Certifying the spin gap of a C₁₂H₁₂ hydrocarbon with one hexagon in the Hubbard model

The molecule is C₁₂H₁₂, with the SMILES C=CC=Cc1ccc(C=C)cc1. Its 12 carbons, numbered in that order, have one π orbital each, and the 12 bonds are 1–2–…–10, 11–12, 5–12 and 8–11. The Hamiltonian is H = −t Σ hᵢⱼ + U Σ nᵢ↑nᵢ↓, where hᵢⱼ = Σσ (c†ᵢσ cⱼσ + h.c.) hops along a bond. Here t = 1 and U = 1, so energies are in units of t.

For 12 π electrons in this finite lattice model, E(S) is the lowest energy with total spin S. Which spin lies lowest, and by how much?

Bounds are rounded outwards (lower ones down, upper ones up). Gaps and percentages come from the rounded numbers.

The Hückel levels are ±2.224, ±1.777, ±1.414, ±1, ±0.845 and ±0.423, so 12 free electrons close a shell below a gap of 0.846. Atom by atom, the frontier orbitals are (0.48, 0.20, −0.39, −0.37, 0.24, 0.23, −0.14, −0.29, 0.15, 0.36, −0.14, 0.23) at −0.423 and (0.48, −0.20, −0.39, 0.37, 0.24, −0.23, −0.14, 0.29, 0.15, −0.36, −0.14, −0.23) at 0.423. Atoms 1, 3, 5, 7, 9 and 11 form one sublattice, against six in the other, so Lieb's theorem gives S = 0, but not the size of the gap. The table has the first four of the seven possible spins.

S | multiplets | free electrons | E(S) ≤ (Lanczos vector)
0 | 226,512 | −15.37 | −12.604
1 | 382,239 | −14.52 | −11.875
2 | 196,625 | −12.83 | −10.494
3 | 44,044 | −10.83 | −8.859

The trial states suggest Δ = E(1) − E(0) ≈ 0.729, but a positive lower bound on Δ needs a lower bound on E(1) above −12.604. We minimize ⟨H⟩ over moments for which ⟨A†B⟩ is a positive semidefinite matrix, and verify the dual solution in interval arithmetic. The sector enters as ⟨A†Z⟩ = 0 for Z = Σnᵢ − 12 and the total Sᶻ − S and S⁺, which annihilate a multiplet's top state. Moments are averaged over particle–hole conjugation and the symmetry (6↔12, 7↔11). Rung 0 draws A and B from 1, cᵢσ, nᵢ, nᵢ↑nᵢ↓, cᵢ↑cᵢ↓ and the spins Sᵢ, and each later rung adds a family, all together with adjoints, spin-rotated images and i ↔ j.

rung | added | moments | seconds | E(0) ≥ | E(1) ≥ | Δ ≥ | Δ ≤
0 | – | 228 and 402 | 0.2 | −15.369 | −14.522 | −1.918 | 3.494
1 | nᵢ↓cᵢ↑ on the 12 atoms | 296 and 544 | 0.3 | −12.747 | −12.098 | 0.506 | 0.872
2 | Sᶻᵢcⱼ↑ + S⁻ᵢcⱼ↓ on the 12 bonds | 525 and 1031 | 1.4 | −12.668 | −11.980 | 0.624 | 0.793
3 | Sᶻᵢcₖ↑ + S⁻ᵢcₖ↓ on the 14 pairs i, k two bonds apart | 941 and 1895 | 5.7 | −12.640 | −11.954 | 0.650 | 0.765
4 | c†ⱼ↓cᵢ↑cᵢ↓ on the 12 bonds | 1426 and 2910 | 13 | −12.637 | −11.941 | 0.663 | 0.762
5 | nᵢcⱼ↑ on the 12 bonds | 2017 and 4157 | 37 | −12.618 | −11.908 | 0.696 | 0.743

Rung 1 is the first to prove Δ > 0, and the last bracket is 6.4% as wide as the expected gap. For the other spins, rung 1 without the condition on S⁺ gives E(S) ≥ −10.766 for all S ≥ 2. So the ground state is a singlet, and these bounds put every other spin at least 0.696 higher. The differences of each rung's two lower bounds, 0.649, 0.688, 0.686, 0.696 and 0.710 from rung 1 on, are only estimates. At rung 3, a rotation-invariant mixture with only ⟨S²⟩ ≥ 2 has 941 moments and gives E(1) ≥ −12.639, a loss of 0.685. Keeping Sᶻ = 1 but dropping the condition on S⁺ gives −11.954, with no loss at these digits.

Some uncertified moments at rung 5, beside the symmetry-averaged trial states', are:

moment | S = 0, optimum | S = 0, trial | S = 1, optimum | S = 1, trial
⟨Sᶻ₁⟩ | 0.000 | 0.000 | 0.267 | 0.278
⟨Sᶻ₂⟩ | 0.000 | 0.000 | 0.025 | 0.023
⟨Sᶻ₃⟩ | 0.000 | 0.000 | 0.157 | 0.163
⟨Sᶻ₄⟩ | 0.000 | 0.000 | 0.156 | 0.164
⟨Sᶻ₅⟩ | 0.000 | 0.000 | 0.039 | 0.036
⟨Sᶻ₆⟩ | 0.000 | 0.000 | 0.062 | 0.063
⟨Sᶻ₇⟩ | 0.000 | 0.000 | 0.007 | 0.0005
⟨Sᶻ₈⟩ | 0.000 | 0.000 | 0.085 | 0.088
⟨h₁₂⟩ | 1.701 | 1.709 | 1.258 | 1.245
⟨h₂₃⟩ | 0.947 | 0.939 | 1.310 | 1.329
⟨h₃₄⟩ | 1.560 | 1.569 | 0.955 | 0.921
⟨h₄₅⟩ | 0.883 | 0.874 | 1.205 | 1.225
⟨h₅₆⟩ | 1.166 | 1.170 | 0.973 | 0.966
⟨h₆₇⟩ | 1.375 | 1.376 | 1.472 | 1.487
⟨h₇₈⟩ | 1.182 | 1.185 | 1.046 | 1.049
⟨h₈₉⟩ | 0.821 | 0.816 | 0.980 | 0.966
electrons per orbital at −0.845 | 1.973 | 1.974 | 1.938 | 1.960
electrons per orbital at −0.423 | 1.951 | 1.965 | 1.053 | 1.021
electrons per orbital at 0.423 | 0.049 | 0.035 | 0.947 | 0.979
electrons per orbital at 0.845 | 0.027 | 0.026 | 0.062 | 0.041

For other values of U the first rungs give these lower bounds on Δ.

U | E(0) ≤ | E(1) ≤ | difference | rung 1 | rung 2 | rung 3
2 | −10.308 | −9.688 | 0.620 | 0.039 | 0.360 | 0.417
4 | −7.038 | −6.621 | 0.417 | −0.616 | −0.066 | 0.077
8 | −3.983 | −3.774 | 0.209 | −0.816 | −0.277 | −0.064
16 | −2.069 | −1.966 | 0.103 | −0.551 | −0.201 | −0.032